Free energy of the hard-core lattice gas on the triangular lattice with two types of bond

The infinite triangular lattice has sites A, B and C in each cell (x,y). With a bare letter meaning cell 0, the bonds of type 1 are the translates of A–B(−1,0), A–B(0,−1), A–C, A–C(0,−1), B–C and B–C(1,0); those of type 2 are the translates of A–B, A–C(1,−1) and B–C(1,−1). Each site holds n = 0 or 1 particles. The Boltzmann weight has a factor (1 − nᵢnⱼ) for each bond of type 1, (1/3)^(nᵢnⱼ) for each bond of type 2 and 2^nᵢ for each site. Z sums these weights on a box of N sites with free boundaries. Bound p = lim (ln Z)/N, which is −βf per site.

Bounds are rounded outwards (lower ones down, upper ones up). Gaps and percentages come from the printed numbers.

Give the states 0, 1 independent probabilities (1, 0) on A and B; (1/3, 2/3) on C, which breaks no exclusion. By Gibbs–Bogoliubov, p is at least any state's entropy plus its mean log weight, here 0.2122 + (2/9) ln 2, so p ≥ 0.3662.

Order the sites by y, then x, then letter, and write the weight as a product of one factor W per site, which depends on that site and on a few earlier ones, its shield. Summing over the last site turns its W into a number R(shield), and so on backwards, so each site multiplies Z by between min R and max R. Moving a positive factor from some sites in one W to their translates in another leaves p unchanged, and can make R more even. Each site is numbered 0, and its shield 1, 2, … is the first k of its list, but always includes those before the semicolon, with which it interacts.
A: B(−1,0), C(1,−1), C(0,−1), B(0,−1); C(2,−1), C(−1,0), B(1,−1), C(3,−1), B(2,−1), C(−2,0), B(−2,0), C(4,−1)
B: A, C(1,−1); C(2,−1), B(−1,0), B(1,−1), C(−1,0), C(3,−1), B(2,−1), C(−2,0), B(−2,0), C(4,−1), B(3,−1)
C: B, A, B(−1,0); C(−1,0), C(2,−1), C(−2,0), B(−2,0), B(1,−1), C(1,−1), C(3,−1), B(2,−1), C(−3,0)
States that break an exclusion within the shield cannot occur, and are left out.

With nothing moved, only the sites that interact with site 0 matter.
A: With the exclusion already obeyed on 2–4 and 3–4, W = (1 − n₀n₁)(1 − n₀n₃)(1 − n₀n₄) · (1/3)^(n₀n₂) · 2^n₀, so R(0000) = 1 + 2 = 3, R(0100) = 1 + 2/3 = 5/3, and otherwise R = 1.
B: W = (1/3)^(n₀n₁ + n₀n₂) · 2^n₀, so R(00) = 1 + 2 = 3, R(01) = R(10) = 1 + 2/3 = 5/3, R(11) = 1 + 2/9 = 11/9.
C: With the exclusion already obeyed on 2–3, W = (1 − n₀n₁)(1 − n₀n₂)(1 − n₀n₃) · 2^n₀, so R(000) = 1 + 2 = 3, and otherwise R = 1.
Hence 1 × 11/9 × 1 ≤ e^(3p) ≤ 3 × 3 × 3, and 0.066 ≤ p ≤ 1.099.

At k = 2, move factors from 1 of A to 0 of B; 4 of A to 0 of B; 3 of A to 0 of C; 2 of C to 0 of A; 1 of C to 0 of B; 3 of C to 0 of B and 1,2 of C to 0,1 of B.
A: With the exclusion already obeyed on 2–4 and 3–4, W = (1 − n₀n₁)(1 − n₀n₃)(1 − n₀n₄) · (1/3)^(n₀n₂) · 2^n₀ · (9/7)^n₁ · (7/5)^(n₃ + n₄) · (3/7)^n₀, so R(0000) = 1 + 6/7 = 13/7, R(0001) = R(0010) = R(0110) = 7/5, R(0100) = R(1000) = R(1100) = 1 + 2/7 = 9/7, R(1001) = R(1010) = R(1110) = 9/5.
B: W = (1/3)^(n₀n₁ + n₀n₂) · 2^n₀ · (7/9)^n₀ · (5/7)^n₀ · (7/11)^(2n₀) · (7/3)^(n₀n₁), so R(00) = 1 + 0.450 = 1.450, R(01) = 1 + 0.150 = 1.150, R(10) = 1 + 0.350 = 1.350, R(11) = 1 + 0.117 = 1.117.
C: With the exclusion already obeyed on 2–3, W = (1 − n₀n₁)(1 − n₀n₂)(1 − n₀n₃) · 2^n₀ · (5/7)^n₀ · (7/3)^(−n₁n₂ + n₂) · (11/7)^(n₁ + n₃), so R(000) = 1 + 10/7 = 17/7, R(001) = R(100) = R(110) = 11/7, R(010) = 7/3, R(101) = 121/49.
Hence, rounding outwards, 9/7 × 1.116 × 11/7 ≤ e^(3p) ≤ 13/7 × 1.450 × 121/49, and 0.271 ≤ p ≤ 0.632.

At k = 4, move factors from 4 of A to 0 of B; 2 of C to 0 of A; 1 of C to 0 of B; 3 of C to 0 of B; 1,2 of C to 0,1 of B and 1,3 of C to 0,4 of B.
A: With the exclusion already obeyed on 2–4 and 3–4, W = (1 − n₀n₁)(1 − n₀n₃)(1 − n₀n₄) · (1/3)^(n₀ + n₀n₂) · 2^n₀ · (3/2)^n₄, so R(0000) = 1 + 2/3 = 5/3, R(0001) = R(1001) = 3/2, R(0100) = 1 + 2/9 = 11/9, and otherwise R = 1.
B: With the exclusion already obeyed on 1–4, W = (1/3)^(2n₀ + n₀n₂ − n₀n₄) · 2^n₀ · (2/3)^n₀, so R(0001) = R(0011) = 1 + 4/9 = 13/9, R(0100) = R(0110) = R(1100) = R(1110) = 1 + 4/81 = 85/81, and otherwise R = 31/27.
C: With the exclusion already obeyed on 2–3 and 3–4, W = (1 − n₀n₁)(1 − n₀n₂)(1 − n₀n₃) · 2^n₀ · 3^(n₁ − n₁n₂ − n₁n₃ + n₂ + n₃), and R = 1 + 2 = 3 always.
Hence 1 × 85/81 × 3 ≤ e^(3p) ≤ 5/3 × 13/9 × 3, and 0.382 ≤ p ≤ 0.660.

Next, arbitrary moved factors are optimized for each side separately, the lower one by a local search. The upper bound is then the Markov entropy decomposition, which replaces the entropy per site by that of a site given its shield. Gaps are relative to Δ ≈ 0.487, the midpoint of the best bounds.
k | shield states | p ≥ | p ≤ | gap/Δ | time
2 | 20 | 0.462 | 0.558 | 20% | 0.2 s
3 | 24 | 0.465 | 0.558 | 19% | 0.3 s
4 | 32 | 0.469 | 0.522 | 11% | 0.3 s
5 | 55 | 0.477 | 0.496 | 3.9% | 0.3 s
6 | 95 | 0.481 | 0.495 | 2.9% | 0.4 s
8 | 221 | 0.4855 | 0.4900 | 0.92% | 0.4 s
10 | 633 | 0.4866 | 0.4880 | 0.29% | 2 s
12 | 1,662 | 0.48720 | 0.48750 | 0.062% | 11 s

Adding C(2,−1) for A, B(1,−1) for B and C(2,−1) for C at k = 5 divides the gap by 2.8, while adding C(2,−1) for B at k = 3 removes 3.1% of it. The Bethe approximation, 0.5179, lies 6.2% of Δ above the best upper bound. At k = 8, the upper bound is 1.099 with nothing moved, 0.5698 with one-site factors, 0.4933 with pairs, 0.4901 with triples and 0.4900 with four-site factors, as with all factors.

The local distribution that attains the k = 12 upper bound has, uncertified, ⟨nᵢnⱼ⟩ = 0.028 on type 2 and ⟨nᵢ⟩ = 0.209, against 0 and 0.222 in the product state. With the weight 2^(nᵢ) changed to w^(nᵢ), the bounds on p are these.
w | product state ≥ | k = 8 ≥ | k = 8 ≤
5/4 | 0.270 | 0.3930 | 0.3954
3/2 | 0.305 | 0.4278 | 0.4309
5/3 | 0.326 | 0.4485 | 0.4521
2 | 0.366 | 0.4855 | 0.4900
5/2 | 0.417 | 0.5325 | 0.5385
3 | 0.462 | 0.5723 | 0.5797
5 | 0.597 | 0.689 | 0.703